A few dressed operators in place of all of T1 and T2: 7 electrons in 7 orbitals of the radical [CH2]C1=[SiH]C1

The radical C₃H₅Si (SMILES [CH2]C1=[SiH]C1, with its heavy atoms numbered from the left). Bond lengths in Å: C1–C2 1.32; C2–Si 1.85; C2–C4 1.52. We keep 7 electrons in 7 delocalized ROHF/cc-pVDZ orbitals of the doublet, named by their main parts, and freeze the other 30. Filled in the mean field: 1 = σ(C2–C4) + σ(C2–Si), 2 = σ(C2–C4) − σ(C2–Si), 3 = π(C1–C2). Half filled: 4 = sp(Si). Empty: 5 = π*(C1–C2), 6 = σ*(C2–Si), 7 = σ*(C2–C4).

H = Σ h_pq E_pq + ½ Σ (pq|rs)(E_pq E_rs − δ_qr E_ps), where E_pq = a_p†a_q + b_p†b_q, and a and b annihilate up and down electrons. Our bounds are for this finite model, defined by these rounded integrals, with h_pq = h_qp, (pq|rs) = (qp|rs) = (rs|pq) and all others zero. Repulsion integrals under 15 were replaced by their mean field. All energies are in millihartree.
h11 = −3298, h22 = −2763, h33 = −2431, h44 = −1782, h55 = −2205, h66 = −2076, h77 = −2209, h12 = 6, h16 = −258, h17 = −286, h24 = −134, h26 = 274, h27 = −144, h34 = −3, h35 = 432, h45 = −39, h46 = 218, h47 = 1, h67 = −42
(11|11) = 630, (11|22) = 479, (11|33) = 363, (11|44) = 259, (11|55) = 397, (11|66) = 412, (11|77) = 582, (22|22) = 475, (22|33) = 353, (22|44) = 271, (22|55) = 373, (22|66) = 417, (22|77) = 447, (33|33) = 443, (33|44) = 195, (33|55) = 460, (33|66) = 310, (33|77) = 365, (44|44) = 411, (44|55) = 199, (44|66) = 311, (44|77) = 231, (55|55) = 506, (55|66) = 332, (55|77) = 398, (66|66) = 429, (66|77) = 366, (77|77) = 628
(12|12) = 96, (13|13) = 23, (15|15) = 30, (16|16) = 44, (17|17) = 108, (24|24) = 20, (26|26) = 75, (27|27) = 58, (35|35) = 131, (46|46) = 30, (57|57) = 20, (67|67) = 15
(11|12) = 48, (11|16) = 75, (11|17) = 50, (11|24) = 39, (11|26) = −59, (11|35) = −120, (11|46) = −39, (11|67) = 24, (22|12) = −25, (22|16) = 47, (22|17) = 47, (22|24) = 27, (22|26) = −53, (22|27) = 25, (22|35) = −93, (22|46) = −47, (33|16) = 44, (33|17) = 62, (33|24) = 32, (33|26) = −69, (33|27) = 45, (33|34) = 24, (33|45) = 19, (33|46) = −35, (44|12) = −29, (44|24) = −35, (44|26) = 34, (44|34) = −21, (44|35) = −31, (44|45) = −23, (55|16) = 58, (55|17) = 77, (55|24) = 36, (55|26) = −80, (55|27) = 48, (55|34) = 25, (55|45) = 22, (55|46) = −38, (66|12) = −57, (66|14) = −15, (66|16) = 40, (66|17) = 61, (66|26) = −33, (66|27) = 27, (66|35) = −87, (66|46) = −28, (77|12) = 91, (77|16) = 67, (77|17) = 17, (77|24) = 44, (77|26) = −74, (77|35) = −109, (77|46) = −35
(12|17) = −29, (12|27) = −18, (13|15) = −25, (13|57) = −17, (15|37) = −15, (15|56) = 15, (15|57) = 21, (16|17) = 31, (16|24) = 16, (16|26) = −45, (16|35) = −29, (17|26) = −31, (17|27) = 61, (17|35) = −36, (24|26) = −28, (26|27) = −25, (26|35) = 28, (35|45) = 15

Can we bound the energy E of the lowest doublet to within 1.5 with a few well-chosen sums of cubic operators? The variational 2-RDM (two-electron reduced density matrix) lower bound, or bootstrap, is a semidefinite program. Its unknowns are the one- and two-body moments (expectation values), and it minimizes ⟨H⟩ under conditions that the true state meets. The moments that it finds, the minimizer, need not be those of any state. They can be taken real, and averaged over spin rotations. For an open shell, averaging over rotations makes the program smaller but the bound weaker. We start with the sum rules ⟨N⟩ = 7, ⟨E_pq N⟩ = 7⟨E_pq⟩ and ⟨S²⟩ = ¾, and with ⟨O†O⟩ ≥ 0 for every O that removes two electrons (the P condition), adds two (Q) or moves one (G). The three-index conditions T1 and T2 are large, so we impose them only on a few chosen operators, such as eigenvectors of their matrices at the current minimizer. Each can give a separate inequality, or a row of a small matrix, which covers their combinations too. At each step we try further conditions, shortlist them by their results, and from that list keep the cheapest that meets the target, or else the cheapest that gains at least half as much as the best.

For orbital 1, say, α1 = a1†a1, β1 = b1†b1, α1′ = 1 − α1, n1 = E11, m1 = 2 − n1, q1 = n1 − 1, S1 is its spin, and z1, s1 and d1 project on zero, single and double occupation. A configuration lists the number of electrons in each orbital. The upper bound comes from a truncated configuration-interaction (CI) trial state, here multireference CISD (up to two electrons moved from 2221000, 2201200 or 2021020), at −11300.66. Its main configurations, with their weights rounded down, are 2221000 95.0%, 2201200 2.7%, 2021020 0.43%, 1121002 0.24%, 0221002 0.24%, 1121020 0.18%. We build several such states with the help of full CI, which is affordable here, and pick one with a small error. Full CI also guides the search, by showing how much is left to gain. Numbers are computed in floating point unless they are called proved. Proved bounds are rounded outwards. Unproved energies and gains can be off by 1 in their last digit, as we round them so that they add up. Working uses the printed numbers, an expectation value given without working uses the unrounded moments, and a 0 may be a small number rounded.

Step 1. P, Q and G give −11308.99, which leaves a gap of 8.33. We show a few of the moments, rounded, in units of 10⁻⁴. We mostly pick ones that differ a lot from the trial state's, or that a test below depends on.
moment | meaning | trial state | minimizer
s4 | sp(Si) singly occupied | 9973 | 9891
m1m3 | holes in orbital 1 times holes in π(C1–C2) | 31 | 211
m1n5 | holes in orbital 1 times electrons in π*(C1–C2) | 38 | 233
q4n6 | excess electrons in sp(Si) times electrons in σ*(C2–Si) | 17 | −50
E42 | an electron from orbital 2 to sp(Si) | −135 | −196
E51² | a pair from orbital 1 to π*(C1–C2) | −258 | −958
E51E73 | electrons from orbital 1 to π*(C1–C2) and from π(C1–C2) to σ*(C2–C4) | 204 | 698
Against the trial state, the minimizer changes the terms of H that move no electrons by +11.6. Among the others, it saves most on moving two electrons from orbital 1 and π(C1–C2) to π*(C1–C2) and σ*(C2–C4) (−2.7), then a pair from orbital 1 to π*(C1–C2) (−2.1), then two electrons from orbitals 1 and 2 to σ*(C2–C4) (−1.7).

Erdahl's T1 condition is ⟨O†O + OO†⟩ ≥ 0 for any sum O of products of three annihilators. The three-body terms cancel. T2 is like T1, but for products of a creator followed by two annihilators.
We count one eigenvector for each spin multiplet, and mark the quartets with a star. T1's lowest eigenvalues are −99, −83, −72, −63, −60, −58, −52, −50, −46, −43, −43, −41, −38. T2's lowest eigenvalues are −117, −106, −103, −98, −94, −92, −92, −91, −86, −85, −83, −81, −79. The lowest eigenvector of T2 begins 0.31 a5†b5a4 + 0.28 b4†b5b3 − 0.25 a5†b4a4 + 0.21 a3†a4b3 + 0.21 b3†b5b3. These terms carry 33% of its weight, and on their own give ⟨O†O + OO†⟩ = 435, so the small terms are what makes it negative.

To find the numbered tests, we scan thousands of simple three-index inequalities at the minimizer, and pick a few that it breaks, favouring short ones with a large estimated gain.

(1) This tests the amplitude for moving an electron from orbital 2 to sp(Si) with the T1 operators u = a4b4a6, v = a2b4a6 and w = b2a4a6, writing (u,v) for ⟨u†v + vu†⟩.
(u,u) = ⟨α4β4α6 + α4′β4′α6′⟩ = ⟨½ − ½ q4 − ½ s4 + ½ q4n6⟩ = 5000 − ½(45) − ½(9891) + ½(−50) = 7
(v,v) = ⟨α2β4α6 + α2′β4′α6′⟩ = ⟨¼ m2 + ¼ n6 − ¼ m2q4 − ¼ m2n6 + ¼ q4n6 − ⅓ S2·S4 + ⅓ S2·S6 − ⅓ S4·S6⟩ = ¼(300) + ¼(264) − ¼(8) − ¼(415) + ¼(−50) − ⅓(2) + ⅓(−12) − ⅓(−6) ≈ 20.1
(w,w) = ⟨β2α4α6 + β2′α4′α6′⟩ = ⟨¼ m2 + ¼ n6 − ¼ m2q4 − ¼ m2n6 + ¼ q4n6 − ⅓ S2·S4 − ⅓ S2·S6 + ⅓ S4·S6⟩ = ¼(300) + ¼(264) − ¼(8) − ¼(415) + ¼(−50) − ⅓(2) − ⅓(−12) + ⅓(−6) ≈ 24.1
(u,v) = ⟨−a4†a2 + a4†a2β4 + a4†a2α6⟩ = ⟨−½ E42 + ½ E42n4 + ⅙ E42n6 − ⅙ E62E46⟩ = −½(−196) + ½(−140) + ⅙(54) − ⅙(−5) ≈ 38
(u,w) = ⟨b4†b2 − b4†b2α4 − b4†b2α6⟩ = ⟨½ E42 − ½ E42n4 − ⅓ E42n6 − ⅙ E62E46⟩ = ½(−196) − ½(−140) − ⅓(54) − ⅙(−5) ≈ −45
(v,w) = ⟨−a2†b4†b2a4⟩ = ⟨⅔ S2·S4⟩ = ⅔(2) ≈ 1.3
For O = 2u − v + w, (O,O) = 4(7) + 20.1 + 24.1 − 4(38) + 4(−45) − 2(1.3) ≈ −262, which is impossible. The trial state gives 97.

T2′ extends T2 by letting each of its two squares add its own single annihilators, on any of the same orbitals, to O. Three sets in braces give the orbitals for each of O's three factors. Eigenvectors halfway to the trial state are taken at the mean of its moments and the minimizer's.
A condition's cost is its number of Lagrange multipliers: one for an equation or inequality, and r(r + 1)/2 for each spin block with r rows, which makes 3724 for P, Q and G. Its gain is the rise in the bound when we add it and solve again.
To search for good orbitals for a type of condition, we estimate the gains of many choices, solve with up to three of the most promising, and list the best. Other candidates may just take the orbitals of a numbered test. In all we solve with 13 conditions, and list 11.
condition | cost | gain
lowest T1 eigenvector | 1 | 0.29
T1 on {4}{6}{2,4} | 7 | 0.36
11 lowest T1 eigenvectors as separate inequalities | 11 | 1.15
11 lowest T2 eigenvectors as separate inequalities | 11 | 1.29
11 lowest T1 eigenvectors as one matrix | 66 | 1.93
11 lowest T1 eigenvectors halfway to the trial state as one matrix | 66 | 2.50
11 lowest T2 eigenvectors as one matrix | 66 | 1.80
11 lowest T2 eigenvectors halfway to the trial state as one matrix | 66 | 2.87
T1 on {4}{2,4,5}{2,3,4,6} | 135 | 0.96
T2′ on the commutators [H, a_p] | 231 | 0.00
22 lowest T2 eigenvectors as one matrix | 253 | 2.40
We keep the 11 lowest T2 eigenvectors halfway to the trial state as one matrix, and the gap falls to 5.46.

Step 2.
moment | meaning | trial state | minimizer
m2n5 | holes in orbital 2 times electrons in π*(C1–C2) | 28 | 184
m3n5 | holes in π(C1–C2) times electrons in π*(C1–C2) | 1175 | 1269
S4·S5 | spin correlation of sp(Si) and π*(C1–C2) | 0 | −80
E71² | a pair from orbital 1 to σ*(C2–C4) | −996 | −1132
E51E73 | electrons from orbital 1 to π*(C1–C2) and from π(C1–C2) to σ*(C2–C4) | 204 | 494

T1's lowest eigenvalues are −80, −59, −45, −43, −36, −32, −31, −27, −26*, −26, −24, −23, −20. T2's lowest eigenvalues are −95, −88, −69, −62, −62, −58, −57, −53, −52, −51, −50*, −49, −47. The lowest eigenvector of T2 begins 0.50 a3†a4b3 − 0.36 a3†a6b3 + 0.26 b3†b4b3 − 0.24 a3†b4a3 − 0.18 b3†b6b3. These terms carry 54% of its weight, and on their own give ⟨O†O + OO†⟩ = 302.

(2) This tests the amplitude for moving an electron from sp(Si) to σ*(C2–Si) with the T1 operators u = b3a4a5, v = a3b3a5 and w = a3a5b6.
(u,u) = ⟨β3α4α5 + β3′α4′α5′⟩ = ⟨¼ m3 + ¼ n5 − ¼ m3q4 − ¼ m3n5 + ¼ q4n5 − ⅓ S3·S4 − ⅓ S3·S5 + ⅓ S4·S5⟩ = −14, which is already impossible
(v,v) = ⟨α3β3α5 + α3′β3′α5′⟩ = ⟨½ n5 + z3 − ½ m3n5⟩ = 4
(w,w) = ⟨α3α5β6 + α3′α5′β6′⟩ = ⟨½ m3 − ¼ m3n5 − ¼ m3n6 + ¼ n5n6 + ⅓ S3·S5 − ⅓ S3·S6 − ⅓ S5·S6⟩ = 18
(u,v) = ⟨a4†a3β3′ − a4†a3α5⟩ = ⟨½ E43m3 − ⅙ E43n5 + ⅙ E53E45⟩ = 10
(u,w) = ⟨a3†b6†b3a4⟩ = ⟨−⅙ E64m3 + ⅓ E63E34⟩ = 26
(v,w) = ⟨b6†b3α3′ − b6†b3α5⟩ = ⟨½ E63m3 − ⅓ E63n5 − ⅙ E53E65⟩ = 1
For O = 2u − v − w, (O,O) = 4(−14) + 4 + 18 − 4(10) − 4(26) + 2(1) = −176, which is impossible. The trial state gives 69.

We solve with 12 conditions, and list 10.
condition | cost | gain
(2) with any coefficients | 6 | 0.06
11 lowest T1 eigenvectors as separate inequalities | 11 | 0.44
11 lowest T2 eigenvectors as separate inequalities | 11 | 0.42
22 lowest T2 eigenvectors as separate inequalities | 22 | 0.57
11 lowest T1 eigenvectors as one matrix | 56 | 0.73
11 lowest T1 eigenvectors halfway to the trial state as one matrix | 56 | 1.18
11 lowest T2 eigenvectors as one matrix | 56 | 0.55
22 lowest T1 eigenvectors as one matrix | 196 | 1.20
11 lowest T2 eigenvectors in one matrix with those kept | 232 | 0.76
T1 on {1,6,7}{1,6,7}{2,4,6,7} | 379 | 0.51
We keep the 11 lowest T1 eigenvectors halfway to the trial state as one matrix, and the gap falls to 4.28.

Step 3.
moment | meaning | trial state | minimizer
d7 | σ*(C2–C4) doubly occupied | 64 | 74
S2·S4 | spin correlation of orbital 2 and sp(Si) | 0 | −22
S4·S6 | spin correlation of sp(Si) and σ*(C2–Si) | 1 | 23
S5·S7 | spin correlation of π*(C1–C2) and σ*(C2–C4) | −9 | −25
E51E73 | electrons from orbital 1 to π*(C1–C2) and from π(C1–C2) to σ*(C2–C4) | 204 | 485

T1's lowest eigenvalues are −47, −44, −29, −27, −26, −24, −22, −20, −17, −17*, −17, −15, −15*. T2's lowest eigenvalues are −61, −58, −50, −45, −44, −42, −41, −40, −38, −36, −35, −35, −33. The lowest eigenvector of T2 begins 0.51 a5†b5a4 + 0.32 a7†b7a4 + 0.29 b5†b5b4 − 0.23 a5†a5b4 − 0.18 a7†a7b4. These terms carry 53% of its weight, and on their own give ⟨O†O + OO†⟩ = 13.

(3) This tests the spins and occupations of π*(C1–C2), σ*(C2–Si) and σ*(C2–C4) with the T2 operators u = b7†a5a7, v = b1†a1a5 and w = b6†a5a6.
(u,u) = ⟨α5α7β7′ + α5′α7′β7⟩ = ⟨½ n7 − d7 + ⅔ S5·S7⟩ = ½(177) − 74 + ⅔(−25) ≈ −2.2, which is already impossible
(v,v) = ⟨α1β1′α5 + α1′β1α5′⟩ = ⟨½ m1 − z1 + ⅔ S1·S5⟩ = ½(164) − 55 + ⅔(3) = 29
(w,w) = ⟨α5α6β6′ + α5′α6′β6⟩ = ⟨½ n6 − d6 + ⅔ S5·S6⟩ = ½(235) − 78 + ⅔(9) = 45.5
(u,v) = ⟨a1†b7†b1a7⟩ = ⟨−⅔ S1·S7⟩ = −⅔(−6) = 4
(u,w) = ⟨−a6†b7†b6a7⟩ = ⟨⅔ S6·S7⟩ = ⅔(−11) ≈ −7.3
(v,w) = ⟨a1†b6†b1a6⟩ = ⟨−⅔ S1·S6⟩ = −⅔(−11) ≈ 7.3
For O = 5u − v + w, (O,O) = 25(−2.2) + 29 + 45.5 − 10(4) + 10(−7.3) − 2(7.3) ≈ −108, which is impossible. The trial state gives 185. Mixing in 108/293 ≈ 37% of the trial state would repair it, so alone it can close at most that much of the gap.

We solve with 13 conditions, and list 11.
condition | cost | gain
lowest T2 eigenvector | 1 | 0.03
(3) alone | 1 | 0.03
11 lowest T1 eigenvectors as separate inequalities | 11 | 0.20
11 lowest T2 eigenvectors as separate inequalities | 11 | 0.23
22 lowest T1 eigenvectors as separate inequalities | 22 | 0.24
11 lowest T1 eigenvectors as one matrix | 56 | 0.30
11 lowest T2 eigenvectors as one matrix | 66 | 0.28
11 lowest T1 eigenvectors in one matrix with those kept | 213 | 0.50
T2′ on the commutators [H, a_p] | 231 | 0.00
11 lowest T2 eigenvectors in one matrix with those kept | 253 | 0.40
T1 on {6,7}{1,2,5}{1,2,5,7} | 423 | 0.29
We keep the 11 lowest T1 eigenvectors as one matrix, and the gap falls to 3.98.

Step 4.
moment | meaning | trial state | minimizer
m2 | holes in orbital 2 | 228 | 276
m1m3 | holes in orbital 1 times holes in π(C1–C2) | 31 | 103
m1n6 | holes in orbital 1 times electrons in σ*(C2–Si) | 90 | 137
m1n7 | holes in orbital 1 times electrons in σ*(C2–C4) | 182 | 219
E51E73 | electrons from orbital 1 to π*(C1–C2) and from π(C1–C2) to σ*(C2–C4) | 204 | 399
Against the trial state, the minimizer changes the terms of H that move no electrons by +5.1. Among the others, it saves most on moving two electrons from orbital 1 and π(C1–C2) to π*(C1–C2) and σ*(C2–C4) (−1.5), then a pair from orbital 1 to σ*(C2–C4) (−1.1), then two electrons from orbital 1 and π(C1–C2) to π*(C1–C2) and σ*(C2–Si) (−1.0).

T1's lowest eigenvalues are −21, −19, −18, −16, −15, −14, −14, −13, −12, −11, −11*, −10, −9.3. T2's lowest eigenvalues are −34, −34, −33, −30, −29, −28, −27, −26, −26, −25, −24, −24, −24. The lowest eigenvector of T2 begins 0.34 a1†b5a3 + 0.30 b1†b5b3 − 0.24 b3†b6b1 − 0.24 a3†b6a1 + 0.20 b3†b7b1. These terms carry 36% of its weight, and on their own give ⟨O†O + OO†⟩ = 11.

(4) This tests the amplitude for moving an electron from σ*(C2–Si) to σ*(C2–C4) with the T1 operators u = a1a6b7 and v = a1a7b7.
(u,u) = ⟨α1α6β7 + α1′α6′β7′⟩ = ⟨½ m1 − ¼ m1n6 − ¼ m1n7 + ¼ n6n7 + ⅓ S1·S6 − ⅓ S1·S7 − ⅓ S6·S7⟩ = ½(160) − ¼(137) − ¼(219) + ¼(68) + ⅓(−12) − ⅓(−7) − ⅓(−9) ≈ 9.3
(v,v) = ⟨α1α7β7 + α1′α7′β7′⟩ = ⟨½ m1 + d7 − ½ m1n7⟩ = ½(160) + 74 − ½(219) = 44.5
(u,v) = ⟨−a7†a6α1′ + a7†a6β7⟩ = ⟨½ E76n7 − ⅙ E76m1 − ⅙ E71E16⟩ = ½(−12) − ⅙(52) − ⅙(65) = −25.5
For O = 2u + v, (O,O) = 4(9.3) + 44.5 + 4(−25.5) = −20.3, which is impossible. The trial state gives 19.2.

We solve with 12 conditions, and list 10.
condition | cost | gain
T1 on {1}{7}{6,7} | 7 | 0.02
11 lowest T1 eigenvectors as separate inequalities | 11 | 0.20
11 lowest T2 eigenvectors as separate inequalities | 11 | 0.33
11 lowest T1 eigenvectors as one matrix | 56 | 0.29
11 lowest T1 eigenvectors halfway to the trial state as one matrix | 56 | 0.42
11 lowest T2 eigenvectors as one matrix | 66 | 0.43
11 lowest T2 eigenvectors halfway to the trial state as one matrix | 66 | 0.63
T2 on {1,2}†{1,2}{6,7} | 172 | 0.10
11 lowest T2 eigenvectors in one matrix with those kept | 253 | 0.55
11 lowest T1 eigenvectors in one matrix with those kept | 471 | 0.60
We keep the 11 lowest T2 eigenvectors as separate inequalities, and the gap falls to 3.65.

Step 5.
moment | meaning | trial state | minimizer
d7 | σ*(C2–C4) doubly occupied | 64 | 73
m2m3 | holes in orbital 2 times holes in π(C1–C2) | 27 | 88
m2n5 | holes in orbital 2 times electrons in π*(C1–C2) | 28 | 90
S5·S7 | spin correlation of π*(C1–C2) and σ*(C2–C4) | −9 | −19
E51E73 | electrons from orbital 1 to π*(C1–C2) and from π(C1–C2) to σ*(C2–C4) | 204 | 396

T1's lowest eigenvalues are −23, −20, −19, −15, −14, −14, −13, −12, −12*, −11, −10, −9.2, −9.0*. T2's lowest eigenvalues are −32, −32, −31, −27, −26, −25, −24, −23, −23, −22, −21, −21, −20.

(5) This tests the amplitude for moving an electron from σ*(C2–Si) to σ*(C2–C4) with the T2 operators u = b7†a6a7, v = b1†a1a7 and w = b5†a5a6.
(u,u) = ⟨α6α7β7′ + α6′α7′β7⟩ = ⟨½ n7 − d7 + ⅔ S6·S7⟩ = ½(170) − 73 + ⅔(−12) = 4
(v,v) = ⟨α1β1′α7 + α1′β1α7′⟩ = ⟨½ m1 − z1 + ⅔ S1·S7⟩ = ½(160) − 50 + ⅔(−7) ≈ 25.3
(w,w) = ⟨α5β5′α6 + α5′β5α6′⟩ = ⟨½ n5 − d5 + ⅔ S5·S6⟩ = ½(649) − 300 + ⅔(4) ≈ 27.2
(u,v) = ⟨−a1†b7†b1a6⟩ = ⟨⅙ E76m1 − ⅓ E71E16⟩ = ⅙(53) − ⅓(63) ≈ −12.2
(u,w) = ⟨a5†b7†b5a7⟩ = ⟨−⅔ S5·S7⟩ = −⅔(−19) ≈ 12.7
(v,w) = 0
For O = 2u + v − w, (O,O) = 4(4) + 25.3 + 27.2 + 4(−12.2) − 4(12.7) − 2(0) ≈ −31, which is impossible. The trial state gives 20.2. So alone it can close at most 31/51.2 ≈ 61% of the gap.

We solve with 12 conditions, and list 10.
condition | cost | gain
(5) alone | 1 | 0.03
11 lowest T1 eigenvectors as separate inequalities | 11 | 0.11
11 lowest T2 eigenvectors as separate inequalities | 11 | 0.17
11 lowest T1 eigenvectors halfway to the trial state as one matrix | 48 | 0.23
11 lowest T1 eigenvectors as one matrix | 56 | 0.19
11 lowest T2 eigenvectors as one matrix | 66 | 0.21
11 lowest T2 eigenvectors halfway to the trial state as one matrix | 66 | 0.34
T2 on {1,2,3,6}†{6}{1,2,7} | 378 | 0.05
11 lowest T1 eigenvectors in one matrix with those kept | 471 | 0.46
11 lowest T2 eigenvectors in one matrix with those kept | 561 | 0.55
We keep the 11 lowest T2 eigenvectors halfway to the trial state as one matrix, and the gap falls to 3.31.

Step 6.
moment | meaning | trial state | minimizer
d7 | σ*(C2–C4) doubly occupied | 64 | 72
m2m3 | holes in orbital 2 times holes in π(C1–C2) | 27 | 94
m2n5 | holes in orbital 2 times electrons in π*(C1–C2) | 28 | 103
E31E75 | electrons from orbital 1 to π(C1–C2) and from π*(C1–C2) to σ*(C2–C4) | 165 | 212
E51E73 | electrons from orbital 1 to π*(C1–C2) and from π(C1–C2) to σ*(C2–C4) | 204 | 317

T1's lowest eigenvalues are −26, −21, −18, −17, −16, −14, −14, −13, −12, −10*, −9.8, −9.7, −9.1. T2's lowest eigenvalues are −33, −31, −30, −29, −28, −26, −25, −24, −24, −24, −23, −23, −21. The lowest eigenvector of T2 begins 0.24 b4†b7b2 + 0.24 a7†b7a5 − 0.22 b4†b6b2 + 0.20 a7†b7a4 + 0.20 b4†b5b3. These terms carry 24% of its weight, and on their own give ⟨O†O + OO†⟩ = 5.

(6) This tests the amplitude for moving an electron from σ*(C2–Si) to σ*(C2–C4) with the T2 operators u = b7†a1a7, v = b6†a1a7 and w = b5†a3a7.
(u,u) = ⟨α1α7β7′ + α1′α7′β7⟩ = ⟨½ n7 − d7 + ⅔ S1·S7⟩ = 6
(v,v) = ⟨α1β6′α7 + α1′β6α7′⟩ = ⟨½ n7 + ¼ m1n6 − ¼ m1n7 − ¼ n6n7 + ⅓ S1·S6 + ⅓ S1·S7 + ⅓ S6·S7⟩ = 37
(w,w) = ⟨α3β5′α7 + α3′β5α7′⟩ = ⟨½ n7 + ¼ m3n5 − ¼ m3n7 − ¼ n5n7 + ⅓ S3·S5 + ⅓ S3·S7 + ⅓ S5·S7⟩ = 354
(u,v) = ⟨b7†b6α1′ − b7†b6α7⟩ = ⟨−½ E76n7 + ⅓ E76m1 − ⅙ E71E16⟩ = 15
(u,w) = ⟨−a3†b7†b5a1⟩ = ⟨−⅓ E31E75 − ⅙ E71E35⟩ = −45
(v,w) = ⟨−a3†b6†b5a1⟩ = ⟨−⅓ E31E65 − ⅙ E61E35⟩ = 0
For O = 9u − 3v + w, (O,O) = 81(6) + 9(37) + 354 − 54(15) + 18(−45) − 6(0) = −447, which is impossible. The trial state gives 369. So alone it can close at most 447/816 ≈ 55% of the gap.

We solve with 12 conditions, and list 10.
condition | cost | gain
lowest T1 eigenvector | 1 | 0.03
lowest T2 eigenvector | 1 | 0.05
(6) alone | 1 | 0.03
11 lowest T1 eigenvectors as separate inequalities | 11 | 0.12
11 lowest T2 eigenvectors as separate inequalities | 11 | 0.14
11 lowest T1 eigenvectors as one matrix | 56 | 0.17
11 lowest T2 eigenvectors as one matrix | 66 | 0.17
T2 on {1,2}†{1,2}{6,7} | 172 | 0.03
11 lowest T1 eigenvectors in one matrix with those kept | 471 | 0.39
11 lowest T2 eigenvectors in one matrix with those kept | 990 | 0.65
We keep the 11 lowest T1 eigenvectors in one matrix with those kept, and the gap falls to 2.92.

We stop here, at our limit of six steps.

These six additions cost 726, and fall short of the target. Leaving out each addition in turn would lose 0.67, 0.00, 0.00, 0.21, 0.43 and 0.39. For comparison, P, Q and G would leave 2.28 with all of T1 at a cost of 6958, or 0.37 with all of T2′ at a cost of 74781.

For the member of the multiplet with Sz = S, which S₊ annihilates, instead of the average over rotations, P, Q and G alone would cost 10675 and leave an energy gap of 6.01.

For the conditions that we kept, the Lagrange multipliers write H as a constant plus terms with nonnegative expectation values (a sum-of-squares certificate, too long to print). Rounding them and the trial state, checking in exact arithmetic and rounding the result outwards proves −11303.58 ≤ E ≤ −11300.65.
Evaluating the certificate in the trial state shows where the remaining gap is, rounded so as to add up: 0.16 in P, 0.11 in Q, 1.20 in G, 0.46 in step 1's addition, 0.27 in step 4's addition, 0.16 in step 5's addition and 0.56 in step 6's addition. The other conditions have under 0.01 each. Full CI gives −11300.82, so 0.16 of the gap is the trial state's own error.